How much frustration a ferromagnet on a bond-depleted body-centred cubic lattice survives, J = (−1, −1, −0.25, J₄)

Spins 1/2 sit on an infinite body-centred cubic lattice with 1/5 of its bonds removed. Its 3D cell has five sites (A, B1, B2, C1, C2), and B1(1,1,0) is B1 shifted by (1,1,0) cells. Each cell's 16 bonds form four symmetry classes:
class 1, J₁ = −1: A–B1, A–B1(1,1,0), A–B2, A–B2(1,−1,0) (making sheets)
class 2, J₂ = −1: B1–C2(0,0,1), B1–C2(−1,−1,1), B2–C1, B2–C1(−1,1,0) (making chains)
class 3, J₃ = −0.25: C1–C2, C1–C2(1,0,0), C1–C2(0,1,0), C1–C2(1,1,0) (making sheets)
class 4, J₄ > 0: A–B1(1,0,0), A–B1(0,1,0), A–B2(1,0,0), A–B2(0,−1,0) (making sheets)
H = Σ J Sᵢ·Sⱼ counts each bond once, with ħ = 1. Bound J₄*, the largest J₄ at which the fully polarized state is a ground state.

Bounds are rounded outwards (lower ones down, upper ones up). Gaps and percentages come from the printed bounds.

Let p₁, p₂, p₃, p₄ average the singlet projector Π = 1/4 − S·S by class. A cell's energy exceeds the polarized state's by 4p₁ + 4p₂ + p₃ − 4J₄p₄. Three spins obey aΠ₁₂ + bΠ₂₃ ≥ Π₁₃/(1/a + 1/b) for a, b > 0, like conductances in series. The path A–B1(1,1,0)–C2(1,1,1)–C1(1,0,1)–C2(1,0,1)–B1(1,0,0) spans a class-4 bond. Sharing each ferromagnetic coupling among that path's symmetry copies gives 1 to its one class-1 bond, 1/2 to each of its two class-2 bonds and 1/8 to each of its two class-3 bonds. So J₄* ≥ 1/(1 + 2 × 2 + 2 × 8) = 1/21.

To test a magnon, tilt the spins by small angles proportional to u = 7, 6, 6, 4, 4 on A, B1, B2, C1, C2, changing sign with each step along the first or second axis. A bond's Π is then proportional to (Δu)², and by class Σ(Δu)² is 4 × 1² = 4, 4 × 2² = 16, 2 × 8² = 128 and 4 × 13² = 676. So J₄* ≤ (4 + 16 + 0.25 × 128)/676 = 1/13 < 0.077.

This optimized state lies below the polarized one for J₄ over its entry, by interval arithmetic.
state | J₄* ≤
ten unentangled spins, repeated by (1,1,0) (1,0,−1) (1,−1,0), with p₄ = 0.12 | 0.083
A search for compact bound states of two, three or four magnons found none that beats one magnon.

Spread the coefficients of 4p₁ + 4p₂ + p₃ − 4J₄p₄ over a cluster to make an operator W, perhaps with added terms whose weights cancel over equivalent places. If W ≥ 0, then summing its symmetry copies shows that no state lies below the polarized one, so J₄* ≥ J₄. Here are two of 6 clusters tried with tuned weights, each the best trade-off of bound and simplicity in its size range:
I, C1 with its six neighbours and seven further sites: C1, B2, B2(1,−1,0), A, C2, C2(1,1,0), C2(1,0,0), C2(0,1,0), C1(1,0,0), C1(−1,0,0), C1(0,1,0), C1(0,−1,0), B2(1,0,0), B2(0,−1,0)
II, C1 with its six neighbours and eight further sites: C1, B2, B2(1,−1,0), A, C2, C2(1,1,0), B1(1,1,−1), C2(1,0,0), C2(0,1,0), C1(1,0,0), C1(−1,0,0), C1(0,1,0), C1(0,−1,0), B2(1,0,0), B2(0,−1,0)
The table has the best J₄ at which a search by Newton's method certified each, to 0.001, with the number of free weights in brackets.
cluster | sites | equal weights | tuned weights | added pair terms | gap relative to 0.077 | seconds
I | 14 | 0.042 | 0.047 (4) | 0.073 (11) | 5.2% | 6
II | 15 | 0.039 | 0.047 (5) | 0.073 (16) | 5.2% | 25

At J₄ = 0.047, number the sites of I from 1 to 14 and share out these weights evenly:
Π, class 1, total 4: 4 over 2–4, 3–4
Π, class 2, total 4: 2 over 1–2, 1–3; 2 over 9–13, 10–14, 11–13, 12–14
Π, class 3, total 1: 0.1 over 1–5, 1–6; 0.4 over 1–7, 1–8; 0.1 over 5–10, 5–12, 6–9, 6–11; 0.4 over 7–9, 7–12, 8–10, 8–11
Π, class 4, total −0.188: −0.188 over 4–13, 4–14
Interval Cholesky factorization proves W ≥ 0.00065 outside the polarized multiplet, where it vanishes, so J₄* ≥ 0.047.

The best lower bound is the table's entry for I with added pair terms, whose certificate isn't printed. So 0.073 ≤ J₄* ≤ 0.077. Cluster I closes 86% of the distance from 1/21 to 0.077.